Sturmian bounds for Be₂LiH₄¹⁴⁺ as a piece of the body-centred cubic lattice

Nuclei 1–7, of charges 1, 4, 1, 1, 1, 4, 3, are fixed at (0,1,1), (1,0,0), (2,1,1), (3,0,0), (3,0,2), (3,2,2) and (4,1,1), in units of 0.6/√3. An electron in ℝ³, at distances r₁, …, r₇ from them, has H = −½Δ − 1/r₁ − 4/r₂ − 1/r₃ − 1/r₄ − 1/r₅ − 4/r₆ − 3/r₇ in atomic units. We enclose its ground energy E.

Bounds are rounded outwards (lower ones down, upper ones up), and the ratios Mv/v up for E's lower bound and down for its upper one. Gaps and percentages of −E come from the printed bounds.

The point group is C₁, and no two sites are equivalent. The table gives the distances Rᵢⱼ, the potential of the other charges Zⱼ, and ⟨H⟩ (rounded up) in each nucleus's own 1s orbital. Distances, overlaps and matrices are shown rounded, but used unrounded.
site | to 1 | to 2 | to 3 | to 4 | to 5 | to 6 | to 7 | Σ Zⱼ/Rᵢⱼ | 1s energy
1 | 0 | 0.6 | 0.693 | 1.15 | 1.15 | 1.15 | 1.39 | 15.5 | −10.7
2 | 0.6 | 0 | 0.6 | 0.693 | 0.980 | 1.2 | 1.15 | 11.7 | −19.6
3 | 0.693 | 0.6 | 0 | 0.6 | 0.6 | 0.6 | 0.693 | 22.4 | −12.4
4 | 1.15 | 0.693 | 0.6 | 0 | 0.693 | 0.980 | 0.6 | 18.8 | −11.7
5 | 1.15 | 0.980 | 0.6 | 0.693 | 0 | 0.693 | 0.6 | 18.8 | −11.7
6 | 1.15 | 1.2 | 0.6 | 0.980 | 0.693 | 0 | 0.6 | 13.3 | −21.1
7 | 1.39 | 1.15 | 0.693 | 0.6 | 0.6 | 0.6 | 0 | 15.6 | −19.2
Site 6 gives E ≤ −21.1, and merging all 15 units of charge gives E ≥ −112.5.

In the inner product of −½Δ + k²/2, k/rᵢ = Σₙ Pᵢₙ/n, where Pᵢₙ projects on the n² Sturmians of shell n about site i (hydrogen orbitals, all with exponent k). So H ≥ −k²/2 exactly when K = Σ ZᵢPᵢₙ/n is at most k (Birman–Schwinger). Past shell N, replacing 1/n by 1/(N+1) raises K and gives a lower bound on E, while replacing it by 0 gives an upper bound. As Σₙ Pᵢₙ = 1, either leaves a finite matrix.

For N = 1, K ≤ 7.5 + ½Σ ZᵢPᵢ₁, and that sum's nonzero eigenvalues are those of Mᵢⱼ = S(Rᵢⱼ)Zⱼ, with the overlap S(R) = (1+kR)e^(−kR). For a positive v, the top one lies between the least and greatest (Mv)ᵢ/vᵢ (Collatz–Wielandt). At k = 9.6, S(0.6) = 0.021, S(0.693) = 0.0099, S(0.980) = 0.00086 and the rest are under 0.0005. Here are M and a v:
M | 1 | 2 | 3 | 4 | 5 | 6 | 7 | v | Mv/v
1 | 1 | 0.085 | 0.010 | <0.001 | <0.001 | 0.001 | <0.001 | 1 | 1.097
2 | 0.021 | 4 | 0.021 | 0.010 | 0.001 | <0.001 | 0.001 | 1 | 4.055
3 | 0.010 | 0.085 | 1 | 0.021 | 0.021 | 0.085 | 0.030 | 1 | 1.253
4 | <0.001 | 0.040 | 0.021 | 1 | 0.010 | 0.003 | 0.064 | 1 | 1.139
5 | <0.001 | 0.003 | 0.021 | 0.010 | 1 | 0.040 | 0.064 | 1 | 1.139
6 | <0.001 | <0.001 | 0.021 | 0.001 | 0.010 | 4 | 0.064 | 1 | 4.097
7 | <0.001 | 0.001 | 0.010 | 0.021 | 0.021 | 0.085 | 3 | 1 | 3.139
So K ≤ 7.5 + 4.097/2 ≤ 9.6, and E ≥ −46.08.
For the upper bound, K ≥ Σ ZᵢPᵢ₁. At k = 4.7, S(0.6) = 0.228, S(0.693) = 0.164, S(0.980) = 0.056, S(1.15) = 0.029, S(1.2) = 0.024 and S(1.39) = 0.011. Here are M and a v:
M | 1 | 2 | 3 | 4 | 5 | 6 | 7 | v | Mv/v
1 | 1 | 0.911 | 0.164 | 0.029 | 0.029 | 0.116 | 0.033 | 3 | 4.711
2 | 0.228 | 4 | 0.228 | 0.164 | 0.056 | 0.094 | 0.087 | 8 | 4.765
3 | 0.164 | 0.911 | 1 | 0.228 | 0.228 | 0.911 | 0.492 | 8 | 4.783
4 | 0.029 | 0.656 | 0.228 | 1 | 0.164 | 0.224 | 0.683 | 5 | 4.848
5 | 0.029 | 0.224 | 0.228 | 0.164 | 1 | 0.656 | 0.683 | 6 | 4.755
6 | 0.029 | 0.094 | 0.228 | 0.056 | 0.164 | 4 | 0.683 | 16 | 4.715
7 | 0.011 | 0.116 | 0.164 | 0.228 | 0.228 | 0.911 | 3 | 11 | 4.758
So K reaches 4.711 ≥ 4.7, and E ≤ −11.045.

More shells, with k tuned, give these bounds in interval arithmetic.
N | functions | tail 15/(N+1) | lower | upper | gap/(−E) | time
1 | 7 | 15/2 | −45.2 | −11.1 | 150% | 30 ms
2 | 35 | 5 | −30.1 | −15.6 | 64% | 20 ms
3 | 98 | 15/4 | −25.4 | −19.2 | 27% | 40 ms
4 | 210 | 3 | −23.9 | −21.2 | 12% | 70 ms
6 | 637 | 15/7 | −23.15 | −22.51 | 2.8% | 0.4 s
8 | 1428 | 5/3 | −23.02 | −22.74 | 1.2% | 2.2 s
9 | 1995 | 3/2 | −22.99 | −22.78 | 0.92% | 3.8 s
From N = 6 to 9 the gap falls like N^−2.7. The upper bound passes site 6's −21.1 by N = 4. An uncertified Ritz calculation in 382 Gaussians gives −22.91.

A cut only misprices the weight beyond it. Here, uncertified, are the N = 9 trial state's weights ⟨Pᵢₙ⟩ in percent, the Gaussians' ⟨1/rᵢ⟩ = −∂E/∂Zᵢ, and the same derivative of the N = 2 lower bound.
site | n=1 | 2 | 3 | 4 | 5 | 6 | 7 | n>7 | ⟨1/rᵢ⟩ | at N=2
1 | 0.5 | 3.8 | 12.3 | 22.9 | 27.8 | 17.7 | 5.6 | 9.4 | 0.969 | 2.41
2 | 4.6 | 6.3 | 13.7 | 24.2 | 25.5 | 12.9 | 4.2 | 8.6 | 1.17 | 2.55
3 | 16.0 | 34.8 | 34.0 | 8.9 | 2.5 | 0.9 | 0.7 | 2.2 | 2.06 | 2.55
4 | 4.4 | 18.5 | 32.3 | 25.0 | 9.7 | 3.5 | 1.8 | 4.8 | 1.45 | 2.43
5 | 7.2 | 29.5 | 40.2 | 14.3 | 3.2 | 1.9 | 0.9 | 2.8 | 1.74 | 2.49
6 | 44.8 | 29.3 | 16.9 | 5.2 | 1.6 | 0.9 | 0.4 | 0.9 | 3.02 | 6.89
7 | 23.2 | 33.4 | 27.8 | 8.5 | 2.7 | 1.7 | 0.7 | 2.0 | 2.28 | 2.77
So ⟨−½Δ⟩ ≈ −22.91 + 0.969 + 4×1.17 + 2.06 + 1.45 + 1.74 + 4×3.02 + 3×2.28 ≈ 6.9. Cutting only some sites from 6 shells to 2 drops the lower bound from −23.15 to −25.77 for {2} (12% of −E), −23.91 for {6} (3.3%), −23.74 for {1} (2.6%), −23.68 for {7} (2.3%), −23.48 for {4} (1.4%), −23.33 for {5} (0.79%) and −23.29 for {3} (0.61%).

Taking one nucleus away, with the others fixed, releases its repulsion less the rise in E:
removed | N | new E | repulsion lost | net energy released
1 | 7 | [−22.10, −21.74] | [15.49, 15.50] | [14.24, 14.82]
2 | 7 | [−19.11, −18.87] | [46.96, 46.97] | [42.84, 43.30]
3 | 7 | [−21.12, −20.67] | [22.44, 22.45] | [20.12, 20.79]
4 | 7 | [−21.68, −21.25] | [18.83, 18.84] | [17.09, 17.74]
5 | 9 | [−21.32, −21.10] | [18.83, 18.84] | [16.94, 17.38]
6 | 7 | [−16.99, −16.64] | [53.33, 53.34] | [46.98, 47.55]
7 | 7 | [−18.07, −17.67] | [46.93, 46.94] | [41.61, 42.23]
Losing nucleus 6 provably releases most among these.